Certified bond orders and spin densities of an open chain of 5 sites in the attractive Hubbard model

The five sites have one orbital each, and the four bonds are 1–2–3–4–5. The Hamiltonian is H = −t Σ hᵢⱼ + U Σ nᵢ↑nᵢ↓, where hᵢⱼ = Σσ (c†ᵢσ cⱼσ + h.c.) hops along a bond. Here t = 1 and U = −4, so energies are in units of t.

Consider the lowest state of this finite lattice model with three electrons and total spin S = Sᶻ = 1/2, or the equal mixture if there are several. We bound its expectation values of 10 local operators X, such as h₂₃, Sᶻ₂, n₁↑n₁↓ and S₂·S₃. A bond's order is ⟨hᵢⱼ⟩/2.

Bounds are rounded outwards (lower ones down, upper ones up, after a tiny safety margin that can shift even round values). Ratios and percentages come from the printed numbers.

The one-electron levels are ±1.732, ±1 and 0, so three free electrons leave an open shell, with one in the orbital at −1. Site by site, the frontier orbital is (0.50, 0.50, 0, −0.50, −0.50) at −1. A numerical eigenvector of spin 1/2 over 50 determinants shows that the lowest doublet has ⟨H⟩ ≤ −6.9715, against −6.4546 for the best determinant found, a correlation energy of 0.5169. So that doublet's ⟨X⟩ lies between the least and greatest values over all moments that obey its ceiling on ⟨H⟩, make ⟨A†B⟩ a positive semidefinite matrix, and have ⟨A†Z⟩ = 0 for Z = Σnᵢ − 3 and the total Sᶻ − 1/2 and S⁺. Operators that lead to an impossible sector are set to annihilate the state. They are also invariant under the symmetry (1↔5, 2↔4). A and B run over 1, cᵢσ, nᵢ, nᵢ↑nᵢ↓, cᵢ↑cᵢ↓ and the spins Sᵢ and the families below, together with adjoints, spin-rotated images and i ↔ j.

level | added | moments | ⟨H⟩ ≥ | room under the ceiling | room/correlation energy | seconds for all X
1 | nᵢ↓cᵢ↑ on the 5 sites | 113 | −7.4079 | 0.4364 | 84% | 0.9
2 | c†ⱼ↓cᵢ↑cᵢ↓ on the 4 bonds | 184 | −7.2044 | 0.2329 | 45% | 1.3
3 | nᵢcⱼ↑ on the 4 bonds; c†c and cc on all 10 pairs (the D, Q and G conditions) | 442 | −6.9717 | 0.0002 | 0.039% | 7.4
4 | stationarity conditions, ⟨[H, A†B]⟩ = 0, true of any eigenstate, for A and B of the form cᵢ↑ or nᵢ↓cᵢ↑ | 450 | −6.9717 | 0.0002 | 0.039% | 7.4

Each end of each interval on ⟨X⟩ has its own verified certificate.

X | free electrons | level 1 | level 2 | level 3 | level 4 | symmetry-averaged trial state
h₁₂ | 1.077 | [0.47, 1.32] | [0.55, 1.21] | [0.8200, 0.8363] | [0.8275, 0.8288] | 0.8282
h₂₃ | 1.155 | [0.39, 1.31] | [0.65, 1.28] | [1.0621, 1.0771] | [1.0684, 1.0705] | 1.0696
h₂₃ − h₁₂ | 0.078 | [−0.86, 0.74] | [−0.49, 0.65] | [0.2275, 0.2553] | [0.2396, 0.2430] | 0.2414
Sᶻ₁ | 0.125 | [−0.02, 0.20] | [0.004, 0.163] | [0.0738, 0.0775] | [0.0755, 0.0758] | 0.0756
Sᶻ₂ | 0.125 | [0.01, 0.23] | [0.038, 0.205] | [0.1296, 0.1332] | [0.1313, 0.1315] | 0.1314
Sᶻ₃ | 0.000 | [−0.07, 0.31] | [−0.03, 0.26] | [0.0828, 0.0889] | [0.0856, 0.0861] | 0.0858
n₁↑n₁↓ | 0.028 | [−0.01, 0.36] | [0.00, 0.28] | [0.0495, 0.0557] | [0.0520, 0.0532] | 0.0525
n₂↑n₂↓ | 0.125 | [0.05, 0.41] | [0.08, 0.37] | [0.2309, 0.2383] | [0.2342, 0.2349] | 0.2346
S₁·S₂ | −0.085 | [−0.13, 0.16] | [−0.12, 0.14] | [−0.0347, −0.0325] | [−0.0337, −0.0334] | −0.0336
S₂·S₃ | −0.125 | [−0.20, 0.09] | [−0.19, 0.08] | [−0.0537, −0.0508] | [−0.0525, −0.0519] | −0.0523

Level 3 proves that ⟨h₂₃⟩ > ⟨h₁₂⟩, that the interaction raises ⟨n₁↑n₁↓⟩ and that the interaction raises ⟨S₂·S₃⟩. Subtracting level 4's intervals of h₂₃ and h₁₂ would give [0.2396, 0.2430], about the same as bounding the difference itself.

A worse trial state raises the ceiling. At level 3 the interval for h₁₂ then grows like this:

ceiling raised by | room | interval | width/√room
0 | 0.0002 | [0.8200, 0.8363] | 1.2
0.0001 | 0.0003 | [0.8170, 0.8393] | 1.3
0.0003 | 0.0005 | [0.8127, 0.8437] | 1.4
0.002 | 0.0022 | [0.7932, 0.8631] | 1.5

From the first row to the third, the width goes as the room to the power 0.70.